Stretching zero-point energy of 1,1-dichloroacetone

Consider the 9 bonds of 1,1-dichloroacetone (SMILES CC(=O)C(Cl)Cl), with the dihedral H–C–C–O near 0°, leaving out all other motion: 1 is C–Cl (1.796 Å, a = 1.74 Å⁻¹); 2 is C–C (1.544 Å, a = 1.89 Å⁻¹); 3 is C–O (1.207 Å, a = 2.21 Å⁻¹); 4 is C–C (1.508 Å, a = 1.86 Å⁻¹); 5 is C–Cl (1.796 Å, a = 1.73 Å⁻¹); 6 is C–H (1.095 Å, a = 1.95 Å⁻¹); 7 is C–H (1.101 Å, a = 1.92 Å⁻¹); 8 is C–H (1.101 Å, a = 1.92 Å⁻¹); 9 is C–H (1.097 Å, a = 1.91 Å⁻¹). With Δrᵢ a bond's extension and aᵢ its Morse parameter, let xᵢ = aᵢΔrᵢ ∈ ℝ, pᵢ = −i∂/∂xᵢ and yᵢ = 1 − exp(−xᵢ). Wilson's kinetic matrix and B3LYP/def2-SVP force constants, rounded and without couplings under 0.4%, give symmetric matrices g and f. In cm⁻¹, H = p·gp + y·fy, with

p·gp = 5.71p₁² + 10p₂² + 12p₃² + 9.72p₄² + 5.65p₅² + 68.9p₆² + 66.8(p₇² + p₈²) + 66.1p₉² − 3.2(p₁p₂ + p₁p₅ + p₂p₅) − 2.9(p₁p₆ + p₅p₆) − 5.5p₂p₃ − 4.7p₂p₄ − 3.3(p₂p₆ + p₄p₉) − 6.5p₃p₄ − 3.5(p₄p₇ + p₈p₉) − 3.4p₄p₈ − 3p₇p₈ − 3.6p₇p₉,
y·fy = 25000y₁² + 26900y₂² + 71500y₃² + 32100y₄² + 25300y₅² + 36400(y₆² + y₈²) + 36500y₇² + 37800y₉² + 3000(y₁y₂ + y₂y₅) + 690y₁y₃ + 760y₁y₄ + 8000y₁y₅ + 600y₁y₆ + 11000y₂y₃ + 4000y₂y₄ − 430y₂y₇ − 420y₂y₈ + 8600y₃y₄ + 680y₃y₅ + 730y₄y₅ + 780y₄y₇ + 840y₄y₈ + 610y₅y₆.

Bound its lowest eigenvalue E. All claims are about this model, not about experiment.

Bounds, including any figure marked "at least", are rounded outwards (lower ones down, upper ones up); within lower bounds, ε and d·η/2 are rounded up, and the bonds' energies down. The percentages below come from the printed numbers.

Uncoupled, each bond would be a Morse oscillator with energy √(gᵢᵢfᵢᵢ) − gᵢᵢ/4, in all 376.395 + 516.152 + 923.283 + 556.150 + 376.668 + 1566.429 + 1544.774 + 1542.633 + 1564.165 = 8966.649. Since |2gᵢⱼpᵢpⱼ| ≤ ε(gᵢᵢpᵢ² + gⱼⱼpⱼ²) for ε = |gᵢⱼ|/√(gᵢᵢgⱼⱼ), and likewise for f, paying for the cross terms leaves the shares (0.432, 0.021, 0.447, 0.258, 0.431, 0.789, 0.88, 0.883, 0.879) of the gᵢᵢ and (0.749, 0.675, 0.767, 0.789, 0.75, 0.979, 0.981, 0.98, 1) of the fᵢᵢ. So E ≥ 214.3 + 61.69 + 541.02 + 251.39 + 214.34 + 1378.25 + 1436.11 + 1435.8 + 1467.45 = 7000.35, and with one quantum in bond 2 the next level is at least 7123.43.

Completing a square with any vector field F(x) gives p·gp ≥ div F − F·g⁻¹F. Take F = N(y − η) for a matrix N with diagonal d, so that div F = Σdᵢ(1 − yᵢ), and put η = f⁻¹d/2. What remains is a quadratic form, and

E ≥ tr N − d·η/2 whenever f − Nᵀg⁻¹N ⪰ 0.

For N = diag(237.1, 244.4, 664.1, 294, 236.7, 1459.6, 1473, 1473.2, 1489.6) that matrix has the pivots 12900, 18000, 23300, 19000, 12200, 2310, 3190, 2420, 5.06, and E ≥ 7571.7 − 62.13. The choice N = √(gf) makes the matrix vanish. Its trace is half the sum of the harmonic frequencies 598.2, 784.8, 889.3, 1155.8, 1845.8, 3053.3, 3155.6, 3168.2, 3193.9, which before their rounding is at least 8922.39. It has d = (360.70, 483.17, 906.26, 528.72, 360.92, 1582.91, 1560.85, 1558.72, 1580.15) and η = (0.00549, 0.00714, 0.00535, 0.00641, 0.00542, 0.0217, 0.0214, 0.0214, 0.0209), whose unrounded values give d·η/2 ≤ 74.79.

From above, take the product of exp(−bᵢ(1 − mᵢ)xᵢ + bᵢyᵢ), with b = (66.17, 51.87, 77.19, 57.47, 66.92, 22.98, 23.38, 23.34, 23.91) and means ⟨y⟩ = m = (0.00575, 0.00773, 0.00542, 0.00682, 0.00567, 0.0217, 0.0214, 0.0214, 0.0209). Its energy is 4446.43 (kinetic) + 4446.80 (variances) + 75.74 (m·fm). Ritz's method multiplies it by polynomials in y. Each distance below is to the best opposite bound, 8847.60 or 8848.20, relative to the anharmonic correction 74.79.

method | bound | distance | time
N diagonal | ≥ 7509.57 | 1790% | 60 ms
N on bonds that meet (39 entries) | ≥ 8825.0 | 31% | 90 ms
N full (81 entries) | ≥ 8847.60 | 0.80% | 40 ms
degree 0 (1 function) | ≤ 8969.0 | 162% | 60 ms
degree 2 (55 functions) | ≤ 8860.9 | 18% | 80 ms
degree 4 (715 functions) | ≤ 8849.6 | 2.7% | 200 ms
degree 6 (5005 functions) | ≤ 8848.20 | 0.80% | 600 ms

Temple's inequality cannot start, since 7123.43 is 1720 below the trial energy. So 8847.60 ≤ E ≤ 8848.20 for 1,1-dichloroacetone, and the uncoupled value is too high by at least 110.

Forcing some entries of N to zero, and maximizing its trace again, shows what the 5 kinds of pair with the largest |NᵢⱼNⱼᵢ| are worth; the loss is the fall in the lower bound. Couplings are relative to the geometric mean of the diagonal, and the correlation of the y's is the Ritz state's.

pairs | bonds | in g | in f | correlation | loss
(3,4) | C–O, C–C | −0.301 | 0.090 | −0.190 | 170
(2,4) | C–C, C–C | −0.238 | 0.068 | −0.166 | 120
(2,5) | C–C, C–Cl | −0.213 | 0.057 | −0.139 | 73
(1,2) | C–Cl, C–C | −0.212 | 0.058 | −0.138 | 72
(2,3) | C–C, C–O | −0.251 | 0.125 | −0.184 | 96

For other masses, recalculate the full N, and the Ritz value at degree 6 with b and m adapted to the new g. A deuteron on bond 6 makes g₆₆ = 37.12 and 8431.03 ≤ E ≤ 8431.66. A deuteron on bond 7 makes g₇₇ = 35.99 and 8438.73 ≤ E ≤ 8439.34. A deuteron on bond 8 makes g₈₈ = 35.99 and 8439.35 ≤ E ≤ 8439.96. A deuteron on bond 9 makes g₉₉ = 35.61 and 8433.61 ≤ E ≤ 8434.22. In this model deuterium therefore prefers bond 6 (C–H), by at least 1.9 cm⁻¹.

Gaps and ratios use the printed bounds unless stated. Intermediate decimals and uncertified values are each rounded from full precision. The final lower bound is that of the full N, kept to eight decimals.